Conditions for an energy difference from 2-RDM bounds: one C≡Cl bond of CCl⁺ at 1.70 Å

CCl⁺, with its nuclei 1.70 Å apart along z. We keep 6 electrons in 6 localized RHF/cc-pVDZ orbitals, and freeze the other 16. Filled in the mean field: 1 = σ(C–Cl), 2 = πx(C–Cl), 3 = πy(C–Cl). Empty: 4 = πx*(C–Cl), 5 = πy*(C–Cl), 6 = σ*(C–Cl).

H = Σ h_pq E_pq + ½ Σ (pq|rs)(E_pq E_rs − δ_qr E_ps), where E_pq = a_p†a_q + b_p†b_q, and a and b annihilate up and down electrons. Our bounds are for this finite model, defined by these rounded integrals, with h_pq = h_qp, (pq|rs) = (qp|rs) = (rs|pq) and all others zero. All energies are in millihartree.
h11 = −3680, h22 = −3083, h33 = −3083, h44 = −2454, h55 = −2454, h66 = −2647, h16 = 213, h24 = 134, h35 = 134
(11|11) = 679, (11|22) = 465, (11|33) = 465, (11|44) = 459, (11|55) = 459, (11|66) = 560, (22|22) = 495, (22|33) = 446, (22|44) = 347, (22|55) = 330, (22|66) = 418, (33|33) = 495, (33|44) = 330, (33|55) = 347, (33|66) = 418, (44|44) = 553, (44|55) = 501, (44|66) = 462, (55|55) = 553, (55|66) = 462, (66|66) = 526
(12|12) = 41, (13|13) = 41, (14|14) = 18, (15|15) = 18, (16|16) = 136, (23|23) = 25, (24|24) = 67, (25|25) = 6, (26|26) = 21, (34|34) = 6, (35|35) = 67, (36|36) = 21, (45|45) = 26, (46|46) = 27, (56|56) = 27
(11|16) = 16, (11|24) = 14, (11|35) = 14, (22|16) = −66, (22|24) = −63, (22|35) = −49, (33|16) = −66, (33|24) = −49, (33|35) = −63, (44|16) = 103, (44|24) = 84, (44|35) = 70, (55|16) = 103, (55|24) = 70, (55|35) = 84, (66|16) = 42, (66|24) = 21, (66|35) = 21
(12|14) = 9, (12|26) = −17, (12|46) = 22, (13|15) = 9, (13|36) = −17, (13|56) = 22, (14|26) = 11, (14|46) = 18, (15|36) = 11, (15|56) = 18, (16|24) = 73, (16|35) = 73, (23|25) = −7, (23|34) = −7, (23|45) = 9, (24|35) = 54, (25|34) = 6, (25|45) = 7, (26|46) = 1, (34|45) = 7, (36|56) = 1

Let Δ be the energy of the lowest triplet with 6 electrons less that of the lowest singlet with 6, which is a spin gap within these orbitals. The difference of two lower bounds only estimates Δ. A rigorous window takes each lower bound against the other state's upper bound, so its width is the sum of the two gaps. Which conditions narrow it? The variational 2-RDM (two-electron reduced density matrix) lower bound, or bootstrap, is a semidefinite program. Its unknowns are the one- and two-body moments (expectation values), and it minimizes ⟨H⟩ under conditions that the true state meets. The moments that it finds, the minimizer, need not be those of any state. They can be taken real, and averaged over spin rotations and the changes of orbitals' signs that leave H unchanged. For an open shell, averaging over rotations makes the program smaller but the bound weaker. We start with the sum rules ⟨N⟩ = 6, ⟨E_pq N⟩ = 6⟨E_pq⟩ and ⟨S²⟩ = 0 for the singlet, or ⟨N⟩ = 6, ⟨E_pq N⟩ = 6⟨E_pq⟩ and ⟨S²⟩ = 2 for the triplet, and with ⟨O†O⟩ ≥ 0 for every O that removes two electrons (the P condition), adds two (Q) or moves one (G). At each step we try further conditions, going on to larger ones, up to a limit, if none gains much. We shortlist them by their results, and from that list keep for both states the cheapest that narrows the window at least three quarters as much as the best. Where a cost differs between the states we give the larger.

For orbital 1, say, α1 = a1†a1, β1 = b1†b1, α1′ = 1 − α1, n1 = E11, m1 = 2 − n1, q1 = n1 − 1, and z1 and d1 project on zero and double occupation. Numbers are computed in floating point unless they are called proved. Proved bounds are rounded outwards. Unproved energies and gains can be off by 1 in their last digit, as we round them so that they add up. Working uses the printed numbers, an expectation value given without working uses the unrounded moments, and a 0 may be a small number rounded.

The upper bounds come from trial states. Their main configurations are given as the number of electrons in each orbital, with their weights rounded down.
With 6 electrons, the lowest singlet eigenvector is at −12793.972, with 222000 92.6%, 211110 1.3%, 212100 1.0%, 221010 1.0%, 112101 0.88%, 121011 0.88%.
With 6 electrons, the lowest triplet eigenvector is at −12608.073, with 212100 46.6%, 221010 46.6%, 211110 2.6%, 112101 1.4%, 121011 1.4%, 122001 0.47%.
They put Δ at 185.899.

Step 1. P, Q and G leave gaps of 2.056 and 21.911. So the difference of the two lower bounds has an error of −19.855, and the window on Δ has width 23.967.

We look at the singlet. We show a few of the moments, rounded, in units of 10⁻⁴. We mostly pick ones that differ a lot from the trial state's, or that a test below depends on.
moment | meaning | trial state | minimizer
m2 | holes in πx(C–Cl) | 499 | 542
n4 | electrons in πx*(C–Cl) | 495 | 541
n5 | electrons in πy*(C–Cl) | 495 | 541
m1n6 | holes in σ(C–Cl) times electrons in σ*(C–Cl) | 382 | 433
E42 | an electron from πx(C–Cl) to πx*(C–Cl) | 1012 | 1032
E53 | an electron from πy(C–Cl) to πy*(C–Cl) | 1012 | 1032
E64² | a pair from πx*(C–Cl) to σ*(C–Cl) | 43 | 53
Against the trial state, the minimizer changes the terms of H that move no electrons by +5.78. Among the others, it saves most on moving an electron from πx(C–Cl) to πx*(C–Cl) (−1.46), then an electron from πy(C–Cl) to πy*(C–Cl) (−1.46), then two electrons from σ(C–Cl) and πx(C–Cl) to πx*(C–Cl) and σ*(C–Cl) (−1.20).

To find the numbered tests, we scan thousands of simple inequalities at the minimizer, and pick a few that it breaks, favouring short ones with a large estimated gain.

Erdahl's T1 condition is ⟨O†O + OO†⟩ ≥ 0 for any sum O of products of three annihilators. The three-body terms cancel.
(1) This tests the amplitude for moving a pair from πx*(C–Cl) to σ*(C–Cl) with the T1 operators u = a1a6b6, v = a1a4b4 and w = a1a5b5, writing (u,v) for ⟨u†v + vu†⟩.
(u,u) = ⟨α1α6β6 + α1′α6′β6′⟩ = ⟨α1′ − α1′α6 − α1′β6 + α6β6⟩ = 158 − 153 − 64 + 60 = 1
(v,v) = ⟨α1α4β4 + α1′α4′β4′⟩ = ⟨α1′ − α1′α4 − α1′β4 + α4β4⟩ = 158 − 25 − 39 + 90 = 184
(w,w) = ⟨α1α5β5 + α1′α5′β5′⟩ = ⟨α1′ − α1′α5 − α1′β5 + α5β5⟩ = 158 − 25 − 39 + 90 = 184
(u,v) = ⟨a6†b6†b4a4⟩ = 26
(u,w) = ⟨a6†b6†b5a5⟩ = 26
(v,w) = ⟨a5†b5†b4a4⟩ = 2
For O = 7u − v − w, (O,O) = 49(1) + 184 + 184 − 14(26) − 14(26) + 2(2) = −307, which is impossible. The trial state gives 129. Mixing in 307/436 ≈ 70% of the trial state would repair it, so alone it can close at most that much of the gap.

We look at the triplet. The unit is now 10⁻³.
moment | meaning | trial state | minimizer
m1n6 | holes in σ(C–Cl) times electrons in σ*(C–Cl) | 50 | 106
q2q3 | excess electrons in πx(C–Cl) times excess electrons in πy(C–Cl) | 4 | 465
q2q5 | excess electrons in πx(C–Cl) times excess electrons in πy*(C–Cl) | −4 | −465
q5n6 | excess electrons in πy*(C–Cl) times electrons in σ*(C–Cl) | −22 | 6
E61 | an electron from σ(C–Cl) to σ*(C–Cl) | −216 | −170
Against the trial state, the minimizer changes the terms of H that move no electrons by +31.67. Among the others, it saves most on moving an electron from σ(C–Cl) to σ*(C–Cl) (−22.17), then two electrons from σ(C–Cl) and πx(C–Cl) to πx*(C–Cl) and σ*(C–Cl) (−14.17), then two electrons from σ(C–Cl) and πy(C–Cl) to πy*(C–Cl) and σ*(C–Cl) (−14.17).

(2) X = α1′ + α5 − α6 takes integer values, so X(X − 1) ≥ 0.
⟨½X(X − 1)⟩ = ⟨α6 + α1′α5 − α1′α6 − α5α6⟩ = 40 + 16 − 39 − 24 = −7, which is impossible. The trial state gives 2.1.

(3) This tests the spins and occupations of σ(C–Cl), πy(C–Cl) and σ*(C–Cl) with the T1 operators u = a1b3a6, v = a1a3b6 and w = b1a3a6.
(u,u) = ⟨α1β3α6 + α1′β3′α6′⟩ = ⟨α1′ − α1′β3 − α1′α6 + β3α6⟩ = 39 − 20 − 39 + 13 = −7, which is already impossible
(v,v) = ⟨α1α3β6 + α1′α3′β6′⟩ = ⟨α1′ − α1′α3 − α1′β6 + α3β6⟩ = 39 − 15 − 15 + 13 = 22
(w,w) = ⟨β1α3α6 + β1′α3′α6′⟩ = ⟨β1′ − β1′α3 − β1′α6 + α3α6⟩ = 39 − 20 − 15 + 24 = 28
(u,v) = ⟨−a3†b6†b3a6⟩ = 11
(u,w) = ⟨−a1†b3†b1a3⟩ = 4
(v,w) = ⟨−a1†b6†b1a6⟩ = −24
For O = 3u − 2v − w, (O,O) = 9(−7) + 4(22) + 28 − 12(11) − 6(4) + 4(−24) = −199, which is impossible. The trial state gives 37.

T2 is like T1, but for products of a creator followed by two annihilators. Braces limit O to some orbitals. Three sets in braces give the orbitals for each of O's three factors. Doublet or quartet limits O to that spin. We can ask that a few orbitals have a positive reduced density matrix, with only the electron numbers and spins that the other orbitals can complete. Its higher moments are new unknowns, shared with any other condition on those orbitals.
A condition's cost is its number of Lagrange multipliers: one for an equation or inequality, and r(r + 1)/2 for each spin block with r rows, which makes 2034 for P, Q and G. Its gain is the rise in the bound when we add it and solve again.
To search for good orbitals for a type of condition, we estimate the gains of many choices for one state, solve with up to three of the most promising, and list the best for that state. Other candidates may just take the orbitals of a numbered test. In all we solve with 18 conditions, and list 10.
condition | cost | singlet's gain | triplet's gain | error | width
(1) alone | 1 | 0.033 | 0.300 | −19.588 | 23.634
T1 on {1}{3}{6} | 4 | 0.000 | 2.498 | −17.357 | 21.469
T1 on {1,4,6} | 37 | 0.012 | 2.965 | −16.902 | 20.990
T2 on {1,2} | 39 | 0.000 | 0.000 | −19.855 | 23.967
T1 on {1}{6}{2,3,4,5} | 46 | 0.000 | 7.037 | −12.818 | 16.930
T1 on {1}{4,5,6}{4,5,6} | 51 | 0.033 | 3.839 | −16.049 | 20.095
quartet T1 on {1,2,3,4,5} | 55 | 0.000 | 0.000 | −19.855 | 23.967
(2) for every choice of orbitals | 60 | 0.000 | 2.165 | −17.690 | 21.802
density matrix of {1,5,6} | 105 | 0.027 | 3.491 | −16.391 | 20.449
T1 on {5,6}{1,3,6}{1,5,6} | 146 | 0.060 | 5.155 | −14.760 | 18.752
We keep T1 on {1}{6}{2,3,4,5}, and the gaps become 2.056 and 14.874.

Step 2. The triplet has the larger gap.
moment | meaning | trial state | minimizer
z1 | σ(C–Cl) empty | 4 | 5
m1n6 | holes in σ(C–Cl) times electrons in σ*(C–Cl) | 50 | 84
q2q5 | excess electrons in πx(C–Cl) times excess electrons in πy*(C–Cl) | −4 | −351
q4q5 | excess electrons in πx*(C–Cl) times excess electrons in πy*(C–Cl) | 4 | 352
E61 | an electron from σ(C–Cl) to σ*(C–Cl) | −216 | −198

The negative eigenvalues of the whole T1 matrix, over spin orbitals, add up to −117 in those units, with most weight on products of the orbitals 166 (12%), 146 (7%), 156 (7%) and 224 (7%). Those of T2 add up to −190, led by 2†16 (8%), 3†16 (8%), 1†16 (6%) and 1†23 (5%).

(4) X = n6 − m1, the electrons in σ(C–Cl) and σ*(C–Cl) less 2, takes integer values, so X² ≥ X.
⟨X⟩ = ⟨n6 − m1⟩ = 87 − 62 = 25
⟨X²⟩ = ⟨m1 + n6 + 2 z1 + 2 d6 − 2 m1n6⟩ = 62 + 87 + 2(5) + 2(7) − 2(84) = 5
⟨½X(X − 1)⟩ = ½(5) − ½(25) = −10, which is impossible. The trial state gives 0.3.

(5) This tests a diagonal element of T1 on σ(C–Cl) and σ*(C–Cl), with u = a1a6b6.
(u,u) = ⟨α1α6β6 + α1′α6′β6′⟩ = ⟨α1′ − α1′α6 − α1′β6 + α6β6⟩ = 31 − 31 − 11 + 7 = −4, which is impossible. The trial state gives 0.2.

T2′ extends T2 by letting each of its two squares add its own single annihilators, on any of the same orbitals, to O.
We solve with 40 conditions, and list 10. From a long list like this one we also drop some at random, but never the best of all for that state.
condition | cost | singlet's gain | triplet's gain | error | width
T1 on {1}{6}{6} | 1 | 0.000 | 0.700 | −12.118 | 16.230
(4) for every choice of orbitals | 15 | 0.000 | 1.010 | −11.808 | 15.920
T1 on {1,3,6} | 37 | 0.015 | 1.057 | −11.776 | 15.858
doublet T1 on {6}{1,3}{1,5,6} | 45 | 0.006 | 1.560 | −11.264 | 15.364
doublet T1 on {1,2,4,6} | 210 | 0.071 | 2.229 | −10.660 | 14.630
density matrix of {1,2,4,6} | 860 | 0.339 | 3.057 | −10.100 | 13.534
T1 on {1,2,3,5,6} | 875 | 0.220 | 2.557 | −10.481 | 14.153
T2′ on {1,2,3,4,5,6}†{1}{1,2,6} | 981 | 0.025 | 1.563 | −11.280 | 15.342
T1 on {1,6}{1,2,3,6}{2,3,4,5,6} | 1008 | 0.388 | 3.377 | −9.829 | 13.165
T2 on {1,2,4,6} | 2380 | 0.199 | 1.088 | −11.929 | 15.643
We keep the density matrix of {1,2,4,6}, and the gaps become 1.717 and 11.817.

Step 3. The triplet has the larger gap. The unit is now 10⁻⁴.
moment | meaning | trial state | minimizer
q2q5 | excess electrons in πx(C–Cl) times excess electrons in πy*(C–Cl) | −44 | −3285
q3q4 | excess electrons in πy(C–Cl) times excess electrons in πx*(C–Cl) | −44 | −3289
q4q5 | excess electrons in πx*(C–Cl) times excess electrons in πy*(C–Cl) | 44 | 3289
E61 | an electron from σ(C–Cl) to σ*(C–Cl) | −2158 | −2093
E42E53 | electrons from πx(C–Cl) to πx*(C–Cl) and from πy(C–Cl) to πy*(C–Cl) | −16 | −1085

We solve with 15 conditions, and list 8.
condition | cost | singlet's gain | triplet's gain | error | width
quartet T1 | 210 | 0.085 | 0.000 | −10.185 | 13.449
T1 on {1,3,5,6} | 220 | 0.097 | 1.210 | −8.987 | 12.227
T2 on {1,3,6} | 423 | 0.000 | 0.000 | −10.100 | 13.534
doublet T1 on {1,2,3,5,6} | 820 | 0.181 | 1.307 | −8.974 | 12.046
T2 on {1,3,5,6}†{1,6}{1,3,5,6} | 1386 | 0.096 | 1.197 | −8.999 | 12.241
density matrices of {1,2,3,6} and {1,3,5,6} | 1720 | 0.403 | 7.779 | −2.724 | 5.352
T2 on {1,3,5,6} | 2380 | 0.237 | 1.253 | −9.084 | 12.044
all of T1 | 2695 | 0.294 | 1.381 | −9.013 | 11.859
We keep the density matrices of {1,2,3,6} and {1,3,5,6}, and the gaps become 1.314 and 4.038.

In one more step we find no promising test that differs much from the earlier ones. We solve with 8 conditions, but the one that we would keep narrows the window by only 4%. We stop without it.

For comparison, P, Q and G would leave 1.514 and 11.173 with all of T1 at a cost of 2695, or 0.285 and 11.676 with all of T2′ at a cost of 30201.

For the member of the multiplet with Sz = S, which S₊ annihilates, instead of the average over rotations, P, Q and G alone would cost 5772 and leave an energy gap of 1.438 for the triplet.

For the conditions that we kept, the Lagrange multipliers write H as a constant plus terms with nonnegative expectation values (a sum-of-squares certificate, too long to print). Rounding them and the trial states, checking in exact arithmetic and rounding the result outwards proves −12795.287 ≤ E(singlet) ≤ −12793.971 and −12612.112 ≤ E(triplet) ≤ −12608.073.
So 181.859 ≤ Δ ≤ 187.214.